Anticommutation bounds for the XY model in a field on a 5-site fragment of the square lattice

With Pauli matrices X, Y, Z on 5 sites, H is the sum of
4XᵢXⱼ − YᵢYⱼ on i–j = 1–2, 1–4, 2–3, 2–5, 4–5
−Zᵢ on every site
Bound its lowest eigenvalue E₀.

Bounds, including those on the stars' eigenvalues, are rounded outwards (lower ones down, upper ones up). Percentages come from the printed bounds.

The 15 terms alone give E₀ ≥ −5×4 − 10×1 = −30. If strings P anticommute in pairs, (Σ cP)² = Σ c². Split H into such groups, and add up their minima:
  4X₁X₂ − Y₂Y₅ − Z₂ ≥ −√18
  −Y₁Y₂ + 4X₁X₄ − Z₁ ≥ −√18
  −Y₁Y₄ + 4X₄X₅ − Z₄ ≥ −√18
  4X₂X₃ − Z₃ ≥ −√17
  −Y₂Y₃ ≥ −1
  4X₂X₅ − Y₄Y₅ − Z₅ ≥ −√18
So E₀ ≥ −4×√18 − √17 − 1 ≥ −22.094.

Halving some terms between two groups does better:
  4X₁X₂ − Y₁Y₄ − Z₁ ≥ −√18
  −Y₁Y₂ + 2X₂X₃ − 0.5Z₂ ≥ −√5.25
  4X₁X₄ − Y₄Y₅ − Z₄ ≥ −√18
  2X₂X₃ − Z₃ ≥ −√5
  −Y₂Y₃ + 4X₂X₅ − 0.5Z₂ ≥ −√17.25
  −Y₂Y₅ + 4X₄X₅ − Z₅ ≥ −√18
So E₀ ≥ −3×√18 − √5.25 − √5 − √17.25 ≥ −21.409.

Or split H into stars, each with the field on a site and half of each of its bonds. Their lowest eigenvalues are at least −4.243 for {1,4,5}, −6.187 for {2} and −2.693 for {3}, so E₀ ≥ −21.609.

From above, take a stabilizer state with X₁X₂ = X₁X₄ = X₂X₃ = X₂X₅ = −1. Then X₄X₅ = X₁X₂·X₁X₄·X₂X₅ = −1. The other 10 terms average 0, as each anticommutes with one of these (Y₁Y₂ with X₁X₄, Y₁Y₄ with X₁X₂, Y₂Y₃ with X₁X₂, Y₂Y₅ with X₁X₂, Y₄Y₅ with X₁X₄, Z₁ with X₁X₂, Z₂ with X₁X₂, Z₃ with X₂X₃, …). So E₀ ≤ −5×4 = −20.

Diagonalization certifies −20.79274 ≤ E₀ ≤ −20.79273. Relative to that upper bound, the groups are 3.0% off, the stars 3.9% and the stabilizer state 3.8%. A moment bound minimizes ⟨H⟩ requiring only ⟨O†O⟩ ≥ 0, for O in the span of 1 and:
  the 15 single Paulis (25 moments after symmetry): E₀ ≥ −25.001, 20% off
  the 15 terms, knowing only which anticommute (Lovász): E₀ ≥ −21.290, 2.4% off
  the terms, with their true products (47 moments): E₀ ≥ −21.238, 2.1% off
  + all strings on a site or bond (99 moments): E₀ ≥ −20.820, 0.13% off
  + products of touching terms (125 moments): E₀ ≥ −20.79274, <0.001% off
  + products of any two terms (158 moments, 0.1 s): E₀ ≥ −20.79274, <0.001% off

Uncertified means of each type of term:
term | Lovász | last relaxation | a ground state
XX | −0.940 | −0.952 | −0.952
YY | 0.256 | 0.164 | 0.164
Z | 0.243 | 0.188 | 0.189